Grand potential of free fermions on a three-dimensional net with coordination 3 and 5 at T = 1/2

The infinite net has sites A, B, C and D in each cell (r₁,r₂,r₃). The bonds are A–B, A–D, A–D(0,0,−1), B–C, B–C(0,1,0), B–C(0,0,−1), B–C(0,1,−1), C–D(−1,0,0) and their translates, where a bare letter means cell 0. Spinless fermions hop with the one-particle matrix h, whose elements are −1 on every bond, at zero chemical potential. With Boltzmann's constant 1, bound W = −T ln 2 − Ω, where Ω is the grand potential per site.

Bounds are rounded outwards (lower ones down, upper ones up), and the gaps between them come from the printed numbers.

Over h's eigenvalues ε, Ω = ⟨ε⟩/2 − T⟨ln 2cosh(ε/2T)⟩. So W is the mean of g(x) = (1/2) ln cosh(√x) over the spectrum of x = h². As a sum of T ln(1 + x/ν²) over Matsubara frequencies ν, g has derivatives of alternating sign. The absolute entries of h map the site weights (1, 2, 2, 1) to (4, 9, 9, 4), at most 9/2 times as much, so x ≤ 81/4.

Summing the squares in a row of hᵏ gives the diagonal of h²ᵏ.
At A and D, h²: 3×1² = 3; h⁴: 3² + 8×1² = 17; h⁶: 7² + 2×5² + 2×3² + 4×2² + 14×1² = 147; h⁸: 17² + 4×14² + 2×11² + 2×9² + 4×4² + 10×3² + 6×2² + 22×1² = 1677.
At B and C, h²: 5×1² = 5; h⁴: 5² + 4×2² + 10×1² = 51; h⁶: 4×11² + 7² + 10×3² + 4×2² + 14×1² = 653; h⁸: 51² + 2×31² + 2×30² + 4×19² + 4×14² + 2×11² + 4×6² + 12×4² + 10×3² + 4×2² + 20×1² = 9255.

For k = 0, 1, …, the moments mₖ = ⟨xᵏ⟩ begin 1, 4, 34, 400, 5466, 80804, 1252186, 20025128. The means of (81/4 − x)xᵏ begin 65/4, 47, 577/2, 2634, 59765/2, 384095.

A Gauss, Radau or Lobatto rule replaces the spectrum by a few weighted nodes with the same moments up to order K, fixing none, one or both ends of x's range as nodes. The others are the roots of a polynomial that is orthogonal under the weight which vanishes at those ends. The rule integrates a Hermite interpolant of g, whose remainder has one sign, so rules with a node at 0 give lower bounds and the others upper bounds.
K = 1: Lobatto gives (65/81) g(0) + (16/81) g(81/4), so W ≥ 0.375.
   Gauss gives g(4), so W ≤ 0.663.
K = 2: Radau gives (9/17) g(0) + (8/17) g(17/2), so W ≥ 0.523.
   Radau gives 0.9362 g(188/65) + (288/4513) g(81/4) ≈ 0.4870 + 0.1215, so W ≤ 0.609.
K = 3: Lobatto gives 0.42435 g(0) + 0.54259 g(577/94) + 0.033058 g(81/4) ≈ 0 + 0.4860 + 0.0629, so W ≥ 0.548.
   Gauss, from the roots of 3x² − 44x + 74, gives 0.8089 g((22 − √262)/3) + 0.1911 g((22 + √262)/3) ≈ 0.307 + 0.275, so W ≤ 0.582.
K = 4: Radau, from the roots of 111x² − 2066x + 6461, gives 0.30506 g(0) + 0.57896 g(3.977) + 0.11598 g(14.64) ≈ 0 + 0.3820 + 0.1817, so W ≥ 0.563.
   Radau, from the roots of 19833x² − 233944x + 324526, gives 0.7410 g(1.606) + 0.24209 g(10.19) + 0.016955 g(81/4) ≈ 0.241 + 0.303 + 0.032, so W ≤ 0.576.
K = 5: Lobatto, from the roots of 162263x² − 2578274x + 6732581, gives 0.25700 g(0) + 0.58415 g(3.294) + 0.14906 g(12.595) + 0.0097877 g(81/4) ≈ 0 + 0.3353 + 0.2129 + 0.0186, so W ≥ 0.5668.
   Gauss, from the roots of 1971x³ − 47262x² + 269849x − 260888, gives 0.62791 g(1.2105) + 0.2967 g(6.884) + 0.07538 g(15.88) ≈ 0.1608 + 0.2872 + 0.1241, so W ≤ 0.5721.

Gaps are relative to the last row's midpoint, W ≈ 0.570, and some odd K are skipped.
K | W ≥ | W ≤ | gap/W
6 | 0.5689 | 0.5712 | 0.40%
7 | 0.56955 | 0.57051 | 0.17%
8 | 0.56992 | 0.57034 | 0.074%
10 | 0.570102 | 0.570186 | 0.015%
12 | 0.570136 | 0.570154 | 0.0032%
14 | 0.5701436 | 0.5701474 | 0.00067%
These rules and 14 exact moments took 0.4 s. The high-temperature series begins 1 − 17/12 + 40/9 − 15487/840 ≈ −14.41, with growing terms. At K = 8, knowing only x ≤ 81/2 gives W ≤ 0.57043, and having no ceiling W ≤ 0.57051, which multiply the gap by 1.2 and 1.4.

Now reverse the hopping's sign on the bond B–C and its translates.
At A and D, h²: 3×1² = 3; h⁴: 3² + 8×1² = 17; h⁶: 7² + 2×5² + 2² + 16×1² = 119.
At B and C, h²: 5×1² = 5; h⁴: 5² + 10×1² = 35; h⁶: 5×7² + 2² + 24×1² = 273.
The moments become 1, 4, 26, 196, 1594, 13624, …, first differing at m₂. With the same K for both models, it takes K = 4 to prove that this lowers Ω, by W ≥ 0.591 against the old bound, W ≤ 0.576.